Temple's bound with a proved gap for an open chain of 16 sites in the Hubbard model

The 16 sites have one orbital each, and the 15 bonds are 1–2–…–16. The Hamiltonian is H = −t Σ hᵢⱼ + U Σ nᵢ↑nᵢ↓, where hᵢⱼ = Σσ (c†ᵢσ cⱼσ + h.c.) hops along a bond. Here t = 1 and U = 2, so energies are in units of t.

With four electrons and total spin 1, this finite lattice model has 7,140 multiplets, with energies E₀ ≤ E₁ ≤ …. We bound E₀ from both sides, using only products of the Hamiltonian with vectors.

Bounds are rounded outwards: lower ones (including Temple's ρ) down, and upper ones (the mean energies) up. Differences and percentages come from the printed numbers.

Temple's inequality says that a state with mean energy m and variance σ² gives E₀ ≥ m − σ²/(ρ − m), provided that m < ρ ≤ E₁. It follows from ⟨(H − E₀)(H − ρ)⟩ ≥ 0. A Ritz value for E₁ is an upper bound, so it can't serve as ρ. But the repulsion is positive, so no level Eⱼ falls as U grows, and at U = 0 all are known. The one-electron levels are ±1.9659, ±1.8649, ±1.7004, ±1.4780, ±1.2053, ±0.8915, ±0.5473 and ±0.1845. Listing their occupations from the lowest up, the free triplets begin:

level | occupations | energy
E₀ | 211 | −7.4971
E₁ | 121 | −7.3961
E₂ | 2101 | −7.2747
E₃ | 112 | −7.2316
E₄ | 1201 | −7.1737
E₅ | 2011 | −7.1102

The free E₁ gives ρ = −7.397, but at U = 2 the best trial state has m = −7.249344, which is above it. So start from E₄ ≥ −7.174 and raise U in steps, with the start and the steps planned from the numerical low spectrum up to the final U. Eⱼ ≥ x means that at most j levels lie below x, so finding i of them in a window under x leaves at most j − i below the window, there and at all larger U. Residuals verify each value to 10⁻⁴ (0.06 s in all, without the planning).

U | known | eigenvalues found below that | conclusion
0.3 | E₄ ≥ −7.174 | −7.1781 | E₃ ≥ −7.179
0.5 | E₃ ≥ −7.179 | −7.1846 | E₂ ≥ −7.185
1.65 | E₂ ≥ −7.185 | −7.1912 | E₁ ≥ −7.192

So ρ = −7.192 is valid at U = 2, whereas such a chain from E₂ or E₃ is estimated to end near −7.28 or −7.24. The trial states are Lanczos vectors grown from the free ground triplet, which has Σ⟨nᵢ↑nᵢ↓⟩ = 2×0.0002 + 2×0.003 + 2×0.008 + 2×0.013 + 2×0.015 + 2×0.016 + 2×0.021 + 2×0.027 ≈ 0.206, and so m ≈ −7.4971 + 2×0.206. The tridiagonal matrix begins with −7.09, −1.15, −3.34, −3.25, −2.82 on its diagonal and 0.81, 2.33, 1.86, 2.00 beside it. Lehmann's bound is Temple's for the vector of the same Krylov space that makes it highest. Widths are shares of the 0.164 that m gains in all.

Lanczos steps | m ≥ E₀ | σ² | ρ − m | Temple | width | Lehmann | width
0 | −7.085 | 0.654 | −0.107 | no bound | – | no bound | –
1 | −7.193658 | 0.0950 | 0.001658 | −64.5 | 34943% | −63.7 | 34455%
2 | −7.225 | 0.0356 | 0.033 | −8.31 | 662% | −8.05 | 503%
3 | −7.237 | 0.0172 | 0.045 | −7.62 | 234% | −7.48 | 148%
4 | −7.243 | 0.00986 | 0.051 | −7.44 | 120% | −7.35 | 65%
6 | −7.2476 | 0.00300 | 0.0556 | −7.302 | 33% | −7.273 | 15%
8 | −7.2489 | 0.000795 | 0.0569 | −7.263 | 8.6% | −7.2555 | 4.0%
10 | −7.2492 | 0.000277 | 0.0572 | −7.2541 | 3.0% | −7.2513 | 1.3%
12 | −7.24931 | 0.000071 | 0.05731 | −7.2506 | 0.79% | −7.24990 | 0.36%
15 | −7.249344 | 0.0000153 | 0.057344 | −7.24962 | 0.17% | −7.24945 | 0.065%

Taking E₀ ≈ −7.249344, after six steps the upper bound is off by 0.0017 and Temple's by 0.053. The inequality allows the admixed states to sit at ρ, 0.0573 above E₀, while their typical excitation energy σ²/(m − E₀) is 0.00300/0.0017 ≈ 1.8. The numerical E₁ ≈ −7.170 in place of ρ would narrow Temple's last bracket by a factor of 1.38. Temple's last bound is −7.24962, and Lehmann's best gives −7.24945 ≤ E₀ ≤ −7.249344. This triplet is nondegenerate, with the next at least 0.057344 higher.